# Bounds from the two-particle reduced Hamiltonian: 7 electrons in 5 orbitals of the radical N[C](N)F with its F–C–N3–H7 dihedral at 150°

The radical CH₄FN₂ (SMILES N[C](N)F, with its heavy atoms numbered from the left), turned about its C–N3 bond so that the dihedral F–C–N3–H7 is 150° (from 171°). Bond lengths in Å: C–N3 1.41. We keep 7 electrons in 5 localized ROHF/6-31G orbitals of the doublet, and freeze the other 26. Filled in the mean field: 1 = σ(C–N3), 2 = p(F), 3 = sp(N3). Half filled: 4 = sp(C). Empty: 5 = σ*(C–N3). Only the repulsion integrals that round to at least 20 millihartree in size are kept, and the mean field of the others is included in h.

H = Σ h_pq E_pq + ½ Σ (pq|rs) (E_pq E_rs − δ_qr E_ps), where E_pq = a†_p↑ a_q↑ + a†_p↓ a_q↓. It is defined by these rounded integrals, in units of 5 millihartree, with h_pq = h_qp and (pq|rs) = (qp|rs) = (rs|pq). Any others are zero.
h11 = −743, h22 = −576, h33 = −589, h44 = −505, h55 = −524, h12 = −9, h13 = −25, h14 = 8, h15 = 14, h23 = 2, h25 = 2, h34 = 9, h35 = 18, h45 = −19
(11|11) = 152, (11|22) = 57, (11|33) = 106, (11|44) = 91, (11|55) = 137, (22|22) = 177, (22|33) = 45, (22|44) = 67, (22|55) = 62, (33|33) = 134, (33|44) = 65, (33|55) = 103, (44|44) = 114, (44|55) = 94, (55|55) = 135
(13|13) = 9, (14|14) = 5, (15|15) = 33, (34|34) = 8, (35|35) = 6, (45|45) = 7
(11|14) = −5, (11|15) = −6, (11|25) = 4, (11|35) = −7, (11|45) = 6, (22|15) = 8, (22|25) = −11, (22|34) = −6, (33|13) = 8, (33|14) = −5, (33|15) = −23, (33|34) = 16, (33|35) = −5, (33|45) = 6, (44|14) = 7, (44|15) = 17, (44|34) = −14, (55|14) = −4, (55|25) = 4, (55|35) = −5
(13|35) = −5, (14|15) = 5, (15|34) = −11, (15|45) = −5

Proved bounds are rounded outwards, and the gaps between them come from the printed numbers. Means, estimates and other approximate numbers below are rounded one at a time, so a list of them can miss its exact total in the last digit, and one that shows as zero may just be small. The bounds and gains that are used to compare choices come from unrounded coefficients, so a proof with rounded ones can differ from them. Choices that are combined are tuned again together, so their gains do not simply add.

The aim is to bound the lowest energy E of 7 electrons from below, with a proof that diagonalizes only a two-particle matrix.

## A trial state

H is small enough to diagonalize numerically, so we use the ground state and its energy to choose a short trial state, allowing up to nine configurations and 36 determinants in all. For an upper bound, mix these configurations, where |222↑0⟩ means a†_1↑ a†_1↓ a†_2↑ a†_2↓ a†_3↑ a†_3↓ a†_4↑ acting on the vacuum, and so on:
φ1 = |222↑0⟩
φ2 = |022↑2⟩
φ3 = |↑2↑2↓⟩ − |↓2↑2↑⟩
The determinant |222↑0⟩ has the energy −2·743 − 2·576 − 2·589 − 505 + 152 + 177 + 134 + 4·57 + 4·106 + 2·91 + 4·45 + 2·67 + 2·65 − 2·9 − 5 − 8 = −2611. By the Slater–Condon rules, the lower triangle of ⟨φi|H + 2611|φj⟩ is
φ1: 0
φ2: 33, 439
φ3: −22, −22, 663
Take ψ = 50 φ1 − 4 φ2 + 2 φ3. Then ⟨ψ|H + 2611|ψ⟩ = −7572 and ⟨ψ|ψ⟩ = 2524, so E ≤ −2611 − 7572/2524 ≤ −2614.00.

## Putting every pair in the lowest pair state

Each of N particles belongs to N − 1 pairs, so H is the sum over all pairs of M/(N − 1), where M = h(1) + h(2) + (N − 1) v(1, 2) is Coleman's reduced Hamiltonian for two particles, and v is the repulsion. If M's lowest eigenvalue is m, then M − m is a sum of projectors on pair states, each of which contributes the square of an operator that removes a pair. There are N(N − 1)/2 pairs, so E ≥ N m/2.

Write s12 for the singlet pair state of orbitals 1 and 2, t12 for their triplets, and so on. The diagonal of M is 2 h_pp + (N − 1)(pp|pp) for s_pp, and h_pp + h_qq + (N − 1)((pp|qq) ± (pq|pq)) for s_pq and t_pq. All eigenvalues below include the off-diagonal elements too, and were bounded in exact arithmetic.

With N = 7 electrons, the diagonal is
s11 −574, s12 −977, s13 −642, s14 −672, s15 −247, s22 −90, s23 −895, s24 −679, s25 −728, s33 −374, s34 −656, s35 −459, s44 −326, s45 −423, s55 −238
t12 −977, t13 −750, t14 −732, t15 −643, t23 −895, t24 −679, t25 −728, t34 −752, t35 −531, t45 −507
Its lowest singlet and triplet eigenvalues are at least −1000.87 and −1000.99, so E ≥ −3.5·1000.99 = −3503.465.

The same can be done with the 3 holes. The completely filled state has the energy −1990. Holes repel each other as electrons do, and their one-particle matrix is minus the Fock matrix of that state, h′_pq = −h_pq − Σ_r (2 (pq|rr) − (pr|rq)):
h′11 = −144, h′22 = −63, h′33 = −160, h′44 = −223, h′55 = −357, h′12 = 9, h′13 = 17, h′14 = 3, h′15 = −17, h′23 = −2, h′25 = −3, h′34 = 1, h′35 = 6

With N = 3 holes, the diagonal is
s11 16, s12 −93, s13 −74, s14 −175, s15 −161, s22 228, s23 −133, s24 −152, s25 −296, s33 −52, s34 −237, s35 −299, s44 −218, s45 −378, s55 −444
t12 −93, t13 −110, t14 −195, t15 −293, t23 −133, t24 −152, t25 −296, t34 −269, t35 −323, t45 −406
Its lowest singlet and triplet eigenvalues are at least −456.59 and −409.55, so E ≥ −1990 − 1.5·456.59 = −2674.885.

Holes do better, so go on with holes. The bound is still about 60.9 below the upper bound.

## Limits on how the pairs can be distributed

From now on let s12 and t12 also stand for the mean numbers of hole pairs in those states, and n1 for the mean number of holes in orbital 1. Counting pairs gives 2 n1 = 2 s11 + Σ_q (s1q + t1q), over q ≠ 1. The bound lets all 3 pairs sit in one state, which fermions can't do. None of these quantities can be negative:
- 1.5 − Σ s, summed over all singlet states, which is half the excess of the total spin squared over its least value.
- 1 − n_p + s_pp, 2 − n_p − n_q + 2 s_pq and 6 − 3 n_p − 3 n_q + 2 t_pq, from squaring the operators that add a pair of holes (the D condition).
- n_p − 2 s_pp, n_p + s_pq − t_pq and 3 n_p − 3 s_pq − t_pq, from squaring the operators that flip a spin in p, or move a particle from p to q without or with a spin matrix (the G condition).
Subtracting any positive multiples of them from H only lowers it, and changes only the diagonal of M and a constant. Subtracting x s_pq or x t_pq lowers that element by 2x, and subtracting x n_p lowers each element by x for each of its particles in p.

Optimizing all 71 quantities together shows that they could raise the bound to about −2623.11 (computed, not proved), and we look for a short proof that comes close to that. We add a few quantities at a time, and stop when the rest would close little of the gap to the upper bound.

## Round 1

The bound so far would be reached by about these numbers of pairs, after sharing out any under 0.1 among the rest:
s55 = 3
They imply n ≈ (0.00, 0.00, 0.00, 0.00, 3.00), against (0.02, 0.00, 0.00, 1.00, 1.98) in ψ. That puts more than two holes in orbital 5. By itself a quantity can help only if it is negative for these numbers, and it can be used most heavily if it is nearly zero in ψ. Each table has a selection of the quantities not yet subtracted. Of those that are clearly negative, it has up to seven that are most negative compared with their effect on M, and any with Σ s. Of those that are clearly positive, it has the one that is smallest in ψ. The last column is what each quantity would add alone, with the best multiples (computed, not proved).

| quantity | for these numbers | in ψ | gain |
| --- | --- | --- | --- |
| 1.5 − Σ s | −1.50 | 0.00 | 35.3 |
| 1 − n4 + s44 | 1.00 | 0.00 | 0.0 |
| n5 − 2 s55 | −3.00 | 0.00 | 46.5 |
| 2 − n1 − n5 + 2 s15 | −1.00 | 0.01 | 45.1 |
| 6 − 3 n1 − 3 n5 + 2 t15 | −3.00 | 0.00 | 46.2 |
| 2 − n2 − n5 + 2 s25 | −1.00 | 0.02 | 28.7 |
| 6 − 3 n2 − 3 n5 + 2 t25 | −3.00 | 0.05 | 44.3 |
| 2 − n3 − n5 + 2 s35 | −1.00 | 0.01 | 24.9 |

Optimizing these together, and leaving out those that add little, leads us to subtract
16.3(n5 − 2 s55)

This leaves the constant 0 to pay, and the diagonal of M becomes
s11 16, s12 −93, s13 −74, s14 −175, s15 −177.3, s22 228, s23 −133, s24 −152, s25 −312.3, s33 −52, s34 −237, s35 −315.3, s44 −218, s45 −394.3, s55 −411.4
t12 −93, t13 −110, t14 −195, t15 −309.3, t23 −133, t24 −152, t25 −312.3, t34 −269, t35 −339.3, t45 −422.3
Its lowest singlet and triplet eigenvalues are at least −425.5 and −425.65, so E ≥ −1990 − 1.5·425.65 = −2628.475.

## Round 2

The bound so far would be reached by about these numbers of pairs, after sharing out any under 0.1 among the rest:
s55 = 1.01, t45 = 1.99
They imply n ≈ (0.00, 0.00, 0.00, 1.00, 2.01).

| quantity | for these numbers | in ψ | gain |
| --- | --- | --- | --- |
| 1.5 − Σ s | 0.49 | 0.00 | 0.0 |
| 2 − n4 − n5 + 2 s45 | −1.00 | 0.01 | 4.7 |
| n4 + s45 − t45 | −1.00 | 0.01 | 4.8 |

Optimizing these together with the ones subtracted earlier, and leaving out those that add little, leads us to subtract, in all,
36.2(1.5 − Σ s) + 24.4(n4 + s45 − t45)

This leaves the constant 54.3 to pay, and the diagonal of M becomes
s11 88.4, s12 −20.6, s13 −1.6, s14 −127, s15 −88.6, s22 300.4, s23 −60.6, s24 −104, s25 −223.6, s33 20.4, s34 −189, s35 −226.6, s44 −194.4, s45 −378.8, s55 −371.6
t12 −93, t13 −110, t14 −219.4, t15 −293, t23 −133, t24 −176.4, t25 −296, t34 −293.4, t35 −323, t45 −381.6
Its lowest singlet and triplet eigenvalues are at least −385.92 and −385.87, so E ≥ −1990 − 1.5·385.92 − 54.3 = −2623.18.

## Where the slack is

As we saw, all the quantities together give about −2623.11. They only change the diagonal of M. The full D, Q and G conditions, whose squares also mix different orbitals, would give about −2614.51 with the same limit on the spin (both computed, not proved).

The lower bound is at most 9.18 below the upper bound. Evaluating each nonnegative part in ψ shows where that slack lies.

| part | slack |
| --- | --- |
| 36.2(1.5 − Σ s) | 0.00 |
| 24.4(n4 + s45 − t45) | 0.15 |
| the pairs above the lowest eigenvalue of M | 9.03 |

## Result

So −2623.18 ≤ E ≤ −2614.00 is proved for this Hamiltonian. The window is 9.18 wide (about 46 millihartree). Diagonalizing in floating point gives E ≈ −2614.44, which isn't part of the proof.

# The same method for 7 electrons in 5 orbitals of the radical N[C](N)F with its F–C–N3–H7 dihedral at 120°

The radical CH₄FN₂ (SMILES N[C](N)F, with its heavy atoms numbered from the left), turned about its C–N3 bond so that the dihedral F–C–N3–H7 is 120° (from 171°). Bond lengths in Å: C–N3 1.41. We keep 7 electrons in 5 localized ROHF/6-31G orbitals of the doublet, and freeze the other 26. Filled in the mean field: 1 = σ(C–N3), 2 = p(F), 3 = sp(N3). Half filled: 4 = sp(C). Empty: 5 = σ*(C–N3). Only the repulsion integrals that round to at least 20 millihartree in size are kept, and the mean field of the others is included in h.

H = Σ h_pq E_pq + ½ Σ (pq|rs) (E_pq E_rs − δ_qr E_ps), where E_pq = a†_p↑ a_q↑ + a†_p↓ a_q↓. It is defined by these rounded integrals, in units of 5 millihartree, with h_pq = h_qp and (pq|rs) = (qp|rs) = (rs|pq). Any others are zero.
h11 = −743, h22 = −575, h33 = −585, h44 = −505, h55 = −524, h12 = −9, h13 = −23, h14 = 7, h15 = 15, h23 = 4, h25 = −5, h34 = 8, h35 = 17, h45 = −20
(11|11) = 152, (11|22) = 58, (11|33) = 106, (11|44) = 91, (11|55) = 137, (22|22) = 178, (22|33) = 44, (22|44) = 67, (22|55) = 62, (33|33) = 136, (33|44) = 62, (33|55) = 102, (44|44) = 115, (44|55) = 94, (55|55) = 135
(13|13) = 8, (14|14) = 6, (15|15) = 33, (34|34) = 5, (35|35) = 6, (45|45) = 7
(11|14) = −4, (11|15) = −6, (11|25) = 4, (11|35) = −6, (11|45) = 6, (22|15) = 8, (22|25) = −11, (22|34) = −5, (33|13) = 8, (33|14) = −5, (33|15) = −24, (33|25) = 4, (33|34) = 12, (33|35) = −4, (33|45) = 6, (44|14) = 7, (44|15) = 18, (44|34) = −11, (55|14) = −4, (55|25) = 4, (55|35) = −5
(13|35) = −5, (14|15) = 5, (15|34) = −8, (15|45) = −5

The aim is to bound the lowest energy E of 7 electrons from below, with a proof that diagonalizes only a two-particle matrix.

## A trial state

H is small enough to diagonalize numerically, so we use the ground state and its energy to choose a short trial state, allowing up to nine configurations and 36 determinants in all. For an upper bound, mix these configurations, where |222↑0⟩ means a†_1↑ a†_1↓ a†_2↑ a†_2↓ a†_3↑ a†_3↓ a†_4↑ acting on the vacuum, and so on:
φ1 = |222↑0⟩
φ2 = |022↑2⟩
φ3 = |↑2↑2↓⟩ − |↓2↑2↑⟩
The determinant |222↑0⟩ has the energy −2·743 − 2·575 − 2·585 − 505 + 152 + 178 + 136 + 4·58 + 4·106 + 2·91 + 4·44 + 2·67 + 2·62 − 2·8 − 6 − 5 = −2600. By the Slater–Condon rules, the lower triangle of ⟨φi|H + 2600|φj⟩ is
φ1: 0
φ2: 33, 430
φ3: −16, −16, 648
Take ψ = 50 φ1 − 4 φ2 + φ3. Then ⟨ψ|H + 2600|ψ⟩ = −7144 and ⟨ψ|ψ⟩ = 2518, so E ≤ −2600 − 7144/2518 ≤ −2602.83.

## Putting every pair in the lowest pair state

All eigenvalues below include the off-diagonal elements too, and were bounded in exact arithmetic.

With N = 7 electrons, the diagonal is
s11 −574, s12 −970, s13 −644, s14 −666, s15 −247, s22 −82, s23 −896, s24 −678, s25 −727, s33 −354, s34 −688, s35 −461, s44 −320, s45 −423, s55 −238
t12 −970, t13 −740, t14 −738, t15 −643, t23 −896, t24 −678, t25 −727, t34 −748, t35 −533, t45 −507
Its lowest singlet and triplet eigenvalues are at least −993.85 and −993.64, so E ≥ −3.5·993.85 = −3478.475.

The same can be done with the 3 holes. The completely filled state has the energy −1986. Holes repel each other as electrons do, and their one-particle matrix is minus the Fock matrix of that state, h′_pq = −h_pq − Σ_r (2 (pq|rr) − (pr|rq)):
h′11 = −146, h′22 = −65, h′33 = −160, h′44 = −220, h′55 = −355, h′12 = 9, h′13 = 15, h′14 = 3, h′15 = −18, h′23 = −4, h′25 = −4, h′34 = 1, h′35 = 4, h′45 = 1

With N = 3 holes, the diagonal is
s11 12, s12 −95, s13 −78, s14 −172, s15 −161, s22 226, s23 −137, s24 −151, s25 −296, s33 −48, s34 −246, s35 −299, s44 −210, s45 −373, s55 −440
t12 −95, t13 −110, t14 −196, t15 −293, t23 −137, t24 −151, t25 −296, t34 −266, t35 −323, t45 −401
Its lowest singlet and triplet eigenvalues are at least −453 and −403.92, so E ≥ −1986 − 1.5·453 = −2665.5.

Holes do better, so go on with holes. The bound is still about 62.7 below the upper bound.

## Limits on how the pairs can be distributed

From now on let s12 and t12 also stand for the mean numbers of hole pairs in those states, and n1 for the mean number of holes in orbital 1. Counting pairs gives 2 n1 = 2 s11 + Σ_q (s1q + t1q), over q ≠ 1. None of these quantities can be negative:
- 1.5 − Σ s, summed over all singlet states, which is half the excess of the total spin squared over its least value.
- 1 − n_p + s_pp, 2 − n_p − n_q + 2 s_pq and 6 − 3 n_p − 3 n_q + 2 t_pq, from squaring the operators that add a pair of holes (the D condition).
- n_p − 2 s_pp, n_p + s_pq − t_pq and 3 n_p − 3 s_pq − t_pq, from squaring the operators that flip a spin in p, or move a particle from p to q without or with a spin matrix (the G condition).
Subtracting x s_pq or x t_pq lowers that element by 2x, and subtracting x n_p lowers each element by x for each of its particles in p.

Optimizing all 71 quantities together shows that they could raise the bound to about −2610.81 (computed, not proved), and we look for a short proof that comes close to that.

## Round 1

The bound so far would be reached by about these numbers of pairs, after sharing out any under 0.1 among the rest:
s55 = 3
They imply n ≈ (0.00, 0.00, 0.00, 0.00, 3.00), against (0.01, 0.00, 0.00, 1.00, 1.99) in ψ. That puts more than two holes in orbital 5. The last column is what each quantity would add alone, with the best multiples (computed, not proved).

| quantity | for these numbers | in ψ | gain |
| --- | --- | --- | --- |
| 1.5 − Σ s | −1.50 | 0.00 | 36.8 |
| 1 − n4 + s44 | 1.00 | 0.00 | 0.0 |
| n5 − 2 s55 | −3.00 | 0.00 | 48.5 |
| 2 − n1 − n5 + 2 s15 | −1.00 | 0.00 | 46.8 |
| 6 − 3 n1 − 3 n5 + 2 t15 | −3.00 | 0.00 | 48.3 |
| 2 − n2 − n5 + 2 s25 | −1.00 | 0.01 | 29.3 |
| 6 − 3 n2 − 3 n5 + 2 t25 | −3.00 | 0.04 | 46.2 |
| 2 − n3 − n5 + 2 s35 | −1.00 | 0.01 | 21.9 |

Optimizing these together, and leaving out those that add little, leads us to subtract
17(n5 − 2 s55)

This leaves the constant 0 to pay, and the diagonal of M becomes
s11 12, s12 −95, s13 −78, s14 −172, s15 −178, s22 226, s23 −137, s24 −151, s25 −313, s33 −48, s34 −246, s35 −316, s44 −210, s45 −390, s55 −406
t12 −95, t13 −110, t14 −196, t15 −310, t23 −137, t24 −151, t25 −313, t34 −266, t35 −340, t45 −418
Its lowest singlet and triplet eigenvalues are at least −420.61 and −420.74, so E ≥ −1986 − 1.5·420.74 = −2617.11.

## Round 2

The bound so far would be reached by about these numbers of pairs, after sharing out any under 0.1 among the rest:
s55 = 1.01, t45 = 1.99
They imply n ≈ (0.00, 0.00, 0.00, 1.00, 2.01).

| quantity | for these numbers | in ψ | gain |
| --- | --- | --- | --- |
| 1.5 − Σ s | 0.49 | 0.00 | 0.0 |
| 2 − n4 − n5 + 2 s45 | −1.00 | 0.01 | 5.5 |
| n4 + s45 − t45 | −1.00 | 0.01 | 5.6 |

Optimizing these together with the ones subtracted earlier, and leaving out those that add little, leads us to subtract, in all,
37.3(1.5 − Σ s) + 25.4(n4 + s45 − t45)

This leaves the constant 55.95 to pay, and the diagonal of M becomes
s11 86.6, s12 −20.4, s13 −3.4, s14 −122.8, s15 −86.4, s22 300.6, s23 −62.4, s24 −101.8, s25 −221.4, s33 26.6, s34 −196.8, s35 −224.4, s44 −186.2, s45 −374.6, s55 −365.4
t12 −95, t13 −110, t14 −221.4, t15 −293, t23 −137, t24 −176.4, t25 −296, t34 −291.4, t35 −323, t45 −375.6
Its lowest singlet and triplet eigenvalues are at least −379.22 and −379.27, so E ≥ −1986 − 1.5·379.27 − 55.95 = −2610.855.

## Where the slack is

As we saw, all the quantities together give about −2610.81. They only change the diagonal of M. The full D, Q and G conditions, whose squares also mix different orbitals, would give about −2603.24 with the same limit on the spin (both computed, not proved).

The lower bound is at most 8.03 below the upper bound.

| part | slack |
| --- | --- |
| 37.3(1.5 − Σ s) | 0.00 |
| 25.4(n4 + s45 − t45) | 0.16 |
| the pairs above the lowest eigenvalue of M | 7.86 |
| rounding of the total and of the rows above | 0.01 |

## Result

So, rounding outwards, −2610.86 ≤ E ≤ −2602.83 is proved for this Hamiltonian. The window is 8.03 wide (about 40 millihartree). Diagonalizing in floating point gives E ≈ −2603.19, which isn't part of the proof.

# The same method for 7 electrons in 5 orbitals of the radical N[C](N)F with its F–C–N3–H7 dihedral at 30°

The radical CH₄FN₂ (SMILES N[C](N)F, with its heavy atoms numbered from the left), turned about its C–N3 bond so that the dihedral F–C–N3–H7 is 30° (from 171°). Bond lengths in Å: C–N3 1.41. We keep 7 electrons in 5 localized ROHF/6-31G orbitals of the doublet, and freeze the other 26. Filled in the mean field: 1 = σ(C–N3), 2 = p(F), 3 = sp(N3). Half filled: 4 = sp(C). Empty: 5 = σ*(C–N3). Only the repulsion integrals that round to at least 20 millihartree in size are kept, and the mean field of the others is included in h.

H = Σ h_pq E_pq + ½ Σ (pq|rs) (E_pq E_rs − δ_qr E_ps), where E_pq = a†_p↑ a_q↑ + a†_p↓ a_q↓. It is defined by these rounded integrals, in units of 5 millihartree, with h_pq = h_qp and (pq|rs) = (qp|rs) = (rs|pq). Any others are zero.
h11 = −745, h22 = −576, h33 = −585, h44 = −513, h55 = −525, h12 = −9, h13 = −19, h14 = 2, h15 = 17, h23 = 5, h25 = −5, h34 = 4, h35 = 14, h45 = −22
(11|11) = 153, (11|22) = 57, (11|33) = 107, (11|44) = 90, (11|55) = 138, (22|22) = 177, (22|33) = 44, (22|44) = 69, (22|55) = 62, (33|33) = 135, (33|44) = 63, (33|55) = 102, (44|44) = 117, (44|55) = 94, (55|55) = 135
(13|13) = 9, (14|14) = 5, (15|15) = 33, (34|34) = 4, (35|35) = 6, (45|45) = 6
(11|15) = −6, (11|25) = 5, (11|35) = −5, (11|45) = 7, (22|15) = 8, (22|25) = −11, (33|13) = 7, (33|14) = −5, (33|15) = −24, (33|25) = 4, (33|34) = −12, (33|45) = 6, (44|14) = 8, (44|15) = 18, (44|34) = 9, (44|35) = −4, (55|25) = 4, (55|35) = −4, (55|45) = 4
(13|35) = −4, (14|15) = 5, (14|45) = 4, (15|34) = 8, (15|45) = −4

The aim is to bound the lowest energy E of 7 electrons from below, with a proof that diagonalizes only a two-particle matrix.

## A trial state

H is small enough to diagonalize numerically, so we use the ground state and its energy to choose a short trial state, allowing up to nine configurations and 36 determinants in all. For an upper bound, mix these configurations, where |222↑0⟩ means a†_1↑ a†_1↓ a†_2↑ a†_2↓ a†_3↑ a†_3↓ a†_4↑ acting on the vacuum, and so on:
φ1 = |222↑0⟩
φ2 = |022↑2⟩
φ3 = |↑2↑2↓⟩ − |↓2↑2↑⟩
φ4 = |↑22↓↑⟩ − |↓22↑↑⟩
The determinant |222↑0⟩ has the energy −2·745 − 2·576 − 2·585 − 513 + 153 + 177 + 135 + 4·57 + 4·107 + 2·90 + 4·44 + 2·69 + 2·63 − 2·9 − 5 − 4 = −2611. By the Slater–Condon rules, the lower triangle of ⟨φi|H + 2611|φj⟩ is
φ1: 0
φ2: 33, 435
φ3: 16, 16, 651
φ4: 7, −11, −1, 405
Take ψ = 50 φ1 − 4 φ2 − φ3 − φ4. Then ⟨ψ|H + 2611|ψ⟩ = −7446 and ⟨ψ|ψ⟩ = 2520, so E ≤ −2611 − 7446/2520 ≤ −2613.95.

## Putting every pair in the lowest pair state

All eigenvalues below include the off-diagonal elements too, and were bounded in exact arithmetic.

With N = 7 electrons, the diagonal is
s11 −572, s12 −979, s13 −634, s14 −688, s15 −244, s22 −90, s23 −897, s24 −675, s25 −729, s33 −360, s34 −696, s35 −462, s44 −324, s45 −438, s55 −240
t12 −979, t13 −742, t14 −748, t15 −640, t23 −897, t24 −675, t25 −729, t34 −744, t35 −534, t45 −510
Its lowest singlet and triplet eigenvalues are at least −1001.23 and −1001.27, so E ≥ −3.5·1001.27 = −3504.445.

The same can be done with the 3 holes. The completely filled state has the energy −1993. Holes repel each other as electrons do, and their one-particle matrix is minus the Fock matrix of that state, h′_pq = −h_pq − Σ_r (2 (pq|rr) − (pr|rq)):
h′11 = −145, h′22 = −65, h′33 = −163, h′44 = −221, h′55 = −357, h′12 = 9, h′13 = 12, h′14 = −4, h′15 = −15, h′23 = −5, h′25 = −6, h′34 = −1, h′35 = 8, h′45 = −3

With N = 3 holes, the diagonal is
s11 16, s12 −96, s13 −76, s14 −176, s15 −160, s22 224, s23 −140, s24 −148, s25 −298, s33 −56, s34 −250, s35 −304, s44 −208, s45 −378, s55 −444
t12 −96, t13 −112, t14 −196, t15 −292, t23 −140, t24 −148, t25 −298, t34 −266, t35 −328, t45 −402
Its lowest singlet and triplet eigenvalues are at least −455.76 and −404.04, so E ≥ −1993 − 1.5·455.76 = −2676.64.

Holes do better, so go on with holes. The bound is still about 62.7 below the upper bound.

## Limits on how the pairs can be distributed

From now on let s12 and t12 also stand for the mean numbers of hole pairs in those states, and n1 for the mean number of holes in orbital 1. Counting pairs gives 2 n1 = 2 s11 + Σ_q (s1q + t1q), over q ≠ 1. None of these quantities can be negative:
- 1.5 − Σ s, summed over all singlet states, which is half the excess of the total spin squared over its least value.
- 1 − n_p + s_pp, 2 − n_p − n_q + 2 s_pq and 6 − 3 n_p − 3 n_q + 2 t_pq, from squaring the operators that add a pair of holes (the D condition).
- n_p − 2 s_pp, n_p + s_pq − t_pq and 3 n_p − 3 s_pq − t_pq, from squaring the operators that flip a spin in p, or move a particle from p to q without or with a spin matrix (the G condition).
Subtracting x s_pq or x t_pq lowers that element by 2x, and subtracting x n_p lowers each element by x for each of its particles in p.

Optimizing all 71 quantities together shows that they could raise the bound to about −2624.10 (computed, not proved), and we look for a short proof that comes close to that.

## Round 1

The bound so far would be reached by about these numbers of pairs, after sharing out any under 0.1 among the rest:
s55 = 3
They imply n ≈ (0.00, 0.00, 0.00, 0.00, 3.00), against (0.01, 0.00, 0.00, 1.00, 1.99) in ψ. That puts more than two holes in orbital 5. The last column is what each quantity would add alone, with the best multiples (computed, not proved).

| quantity | for these numbers | in ψ | gain |
| --- | --- | --- | --- |
| 1.5 − Σ s | −1.50 | 0.00 | 38.8 |
| 1 − n4 + s44 | 1.00 | 0.00 | 0.0 |
| n5 − 2 s55 | −3.00 | 0.00 | 50.7 |
| 2 − n1 − n5 + 2 s15 | −1.00 | 0.00 | 49.8 |
| 6 − 3 n1 − 3 n5 + 2 t15 | −3.00 | 0.00 | 50.6 |
| 2 − n2 − n5 + 2 s25 | −1.00 | 0.01 | 31.9 |
| 6 − 3 n2 − 3 n5 + 2 t25 | −3.00 | 0.04 | 48.7 |
| 2 − n3 − n5 + 2 s35 | −1.00 | 0.01 | 30.2 |

Optimizing these together, and leaving out those that add little, leads us to subtract
18.1(n5 − 2 s55)

This leaves the constant 0 to pay, and the diagonal of M becomes
s11 16, s12 −96, s13 −76, s14 −176, s15 −178.1, s22 224, s23 −140, s24 −148, s25 −316.1, s33 −56, s34 −250, s35 −322.1, s44 −208, s45 −396.1, s55 −407.8
t12 −96, t13 −112, t14 −196, t15 −310.1, t23 −140, t24 −148, t25 −316.1, t34 −266, t35 −346.1, t45 −420.1
Its lowest singlet and triplet eigenvalues are at least −421.83 and −422, so E ≥ −1993 − 1.5·422 = −2626.

## Round 2

The bound so far would be reached by about these numbers of pairs, after sharing out any under 0.1 among the rest:
s55 = 1.03, t45 = 1.97
They imply n ≈ (0.00, 0.00, 0.00, 0.99, 2.02).

| quantity | for these numbers | in ψ | gain |
| --- | --- | --- | --- |
| 1.5 − Σ s | 0.47 | 0.00 | 0.0 |
| 6 − 3 n1 − 3 n5 + 2 t15 | −0.05 | 0.00 | 0.0 |
| 6 − 3 n2 − 3 n5 + 2 t25 | −0.05 | 0.04 | 0.0 |
| 6 − 3 n3 − 3 n5 + 2 t35 | −0.05 | 0.04 | 0.0 |
| 2 − n4 − n5 + 2 s45 | −1.00 | 0.01 | 1.7 |
| n4 + s45 − t45 | −0.99 | 0.01 | 1.7 |

Optimizing these together with the ones subtracted earlier, and leaving out those that add little, leads us to subtract, in all,
38.8(1.5 − Σ s) + 22.5(n4 + s45 − t45)

This leaves the constant 58.2 to pay, and the diagonal of M becomes
s11 93.6, s12 −18.4, s13 1.6, s14 −120.9, s15 −82.4, s22 301.6, s23 −62.4, s24 −92.9, s25 −220.4, s33 21.6, s34 −194.9, s35 −226.4, s44 −175.4, s45 −367.9, s55 −366.4
t12 −96, t13 −112, t14 −218.5, t15 −292, t23 −140, t24 −170.5, t25 −298, t34 −288.5, t35 −328, t45 −379.5
Its lowest singlet and triplet eigenvalues are at least −381.97 and −381.93, so E ≥ −1993 − 1.5·381.97 − 58.2 = −2624.155.

## Where the slack is

As we saw, all the quantities together give about −2624.10. They only change the diagonal of M. The full D, Q and G conditions, whose squares also mix different orbitals, would give about −2614.52 with the same limit on the spin (both computed, not proved).

The lower bound is at most 10.21 below the upper bound.

| part | slack |
| --- | --- |
| 38.8(1.5 − Σ s) | 0.00 |
| 22.5(n4 + s45 − t45) | 0.15 |
| the pairs above the lowest eigenvalue of M | 10.05 |
| rounding of the total and of the rows above | 0.01 |

## Result

So, rounding outwards, −2624.16 ≤ E ≤ −2613.95 is proved for this Hamiltonian. The window is 10.21 wide (about 51 millihartree). Diagonalizing in floating point gives E ≈ −2614.27, which isn't part of the proof.